Local-energy lower bounds in the ¹Pᵉ sector of the two-electron ion with Z = 0.9

Two electrons move in continuous space around a fixed nucleus of charge 0.9. In atomic units,
H = p₁²/2 + p₂²/2 − 0.9/r₁ − 0.9/r₂ + 1/r₁₂.
The ¹Pᵉ sector has L = 1, even parity and symmetry in the positions of 1 and 2. It has no s orbitals, so its continuum starts at E∞ = −0.10125, the 2p energy of the one-electron ion. Bound the bottom E₁ of its spectrum from below without knowing any higher level, with gaps relative to |E∞|.

Bounds are rounded outwards (lower ones down, upper ones up). Gaps come from the printed numbers, as does the final percentage, which is rounded up.

Barta's inequality. Every function of the sector with L_z = 1 is A times a function of r₁, r₂, r₁₂, with wⱼ = xⱼ + iyⱼ and A = w₁z₂ − z₁w₂. Exchange symmetry forces a node on r₁ = r₂. Take φ = N exp(−S) with N = A(r₂² − r₁²), which needn't be normalizable. Writing ψ = φf gives ⟨H⟩ = ∫ |φ|² Σᵢ|∇ᵢf|²/(2mᵢ) + ⟨Hφ/φ⟩, so E₁ is at least the infimum of the local energy Hφ/φ = V + Σᵢ(ΔᵢS − |∇ᵢS|² + 2∇ᵢS·∇ᵢN/N)/(2mᵢ), as the kinetic energy annihilates N. The poles of the potential V cancel if S's slope in each distance is exactly that pair's reduced mass times its attraction, divided by 1 plus the order of N's zero where that pair meets, here 1 × 0.9/2 and −0.5 × 1/3. That gives S₀ = 0.45r₁ + 0.45r₂ − (1/6)r₁₂ and, with θᵢ the angle at particle i,
Hφ/φ = −829/3600 + 0.075 cos θ₁ + 0.075 cos θ₂ + 0.9/(r₁ + r₂),
whose last term is positive and vanishes far out. The rest is least on a straight line, since a stationary triangle would need all three cosines' coefficients to share a strict sign. With particle 1, 2 or 3 in the middle it is −829/3600, −829/3600 or −289/3600, so E₁ ≥ −829/3600. Dropping the repulsion gives −0.14625, which is better. From above, 142 Hylleraas terms reach only −0.10116366, so the bound is E₁ ≤ E∞ ≤ −0.10125000.

Cubic corrections. Take S = S₀ + P/(ℓ² + r₁² + r₂²) with ℓ = 10, where the cubic P leaves those slopes unchanged wherever two particles meet. Hφ/φ is concave in P, so the best P solves a convex problem. Its terms were dropped one at a time, always the one least missed on a sample of triangles. The table admits them in the reverse order, and gives the best bound so far:
term added | E₁ ≥ | gap/|E∞|
(r₁ + r₂)(r₁r₂ − r₁₂²) | −0.1912 | 0.89
(r₁³ + r₂³) | −0.1371 | 0.35
(r₁² + r₂²) | −0.1298 | 0.28
r₁₂³ | −0.1278 | 0.26
[r₁r₂(r₁ + r₂ − r₁₂) + r₁₂(r₁² + r₂²)/2] | −0.1253 | 0.24
r₁₂² | −0.1253 | 0.24
With all the terms, ℓ = 4 gives −0.1264, ℓ = 40 gives −0.1287 and ℓ = 80 gives −0.1396.

Certificates. Clearing denominators turns Hφ/φ − E into a polynomial of degree 12, and its Bernstein coefficients are checked to be nonnegative on boxes of size and shape that cover all triangles, however large. With P's coefficients rounded, which can cost a little,
P = −0.092(r₁ + r₂)(r₁r₂ − r₁₂²) proves E₁ ≥ −0.1912;
P = −0.17(r₁³ + r₂³) − 0.071(r₁ + r₂)(r₁r₂ − r₁₂²) proves E₁ ≥ −0.1382;
P = 1.3(r₁² + r₂²) − 0.22(r₁³ + r₂³) − 0.013r₁₂³ − 0.084(r₁ + r₂)(r₁r₂ − r₁₂²) proves E₁ ≥ −0.128. On a few triangles, the local energy of S₀ compares as follows with that for the last P, whose three parts use the unrounded slopes:
r₁, r₂, r₁₂ | Hφ/φ for S₀ | S's three slopes | V | terms linear in S | quadratic term | Hφ/φ
3, 6, 6 | −0.046 | 0.437, 0.379, −0.114 | −0.2833 | 0.3630 | −0.1304 | −0.0507
3, 6, 9 | 0.020 | 0.456, 0.390, −0.0946 | −0.339 | 0.433 | −0.109 | −0.015
3, 15, 18 | −0.030 | 0.463, 0.205, −0.0415 | −0.3044 | 0.3386 | −0.1023 | −0.0681
6, 30, 30 | −0.124 | 0.446, 0.157, −0.0254 | −0.147 | 0.159 | −0.107 | −0.095
9, 12, 15 | −0.082 | 0.337, 0.254, −0.0308 | −0.108 | 0.093 | −0.078 | −0.093
18, 24, 30 | −0.104 | 0.304, 0.197, 0.00991 | −0.054 | 0.040 | −0.069 | −0.083

What holds the cubic bound down at ℓ = 10. The dual optimum (uncertified) is a distribution over the triangles where Hφ/φ is least, here with r₁ ≤ r₂. Each row merges nearby triangles and shows the heaviest:
weight | r₁, r₂, r₁₂
56% | infinitely large, as ≈ 0 : 1.00 : 1.00 (flat)
44% | infinitely large, as 0.21 : 0.79 : 1.00 (flat)
< 1% | all others

Higher degrees. Take S = S₀ + P/(ℓ² + r₁² + r₂²)ⁿ, with P of degree 2n + 1 and ℓ from a coarse scan:
n | coefficients | ℓ | E₁ ≥ | gap/|E∞| | seconds
1 | 6 | 10 | −0.1253 | 0.24 | 0.3
2 | 23 | 20 | −0.10125102 | 1.0e-5 | 3
At n = 2 the search stopped at its tolerance, 1e-5 of the energy.
So −0.10125102 ≤ E₁ ≤ −0.10125000. That doesn't decide whether the outer electron binds, but any binding is under 0.0011% of |E∞|.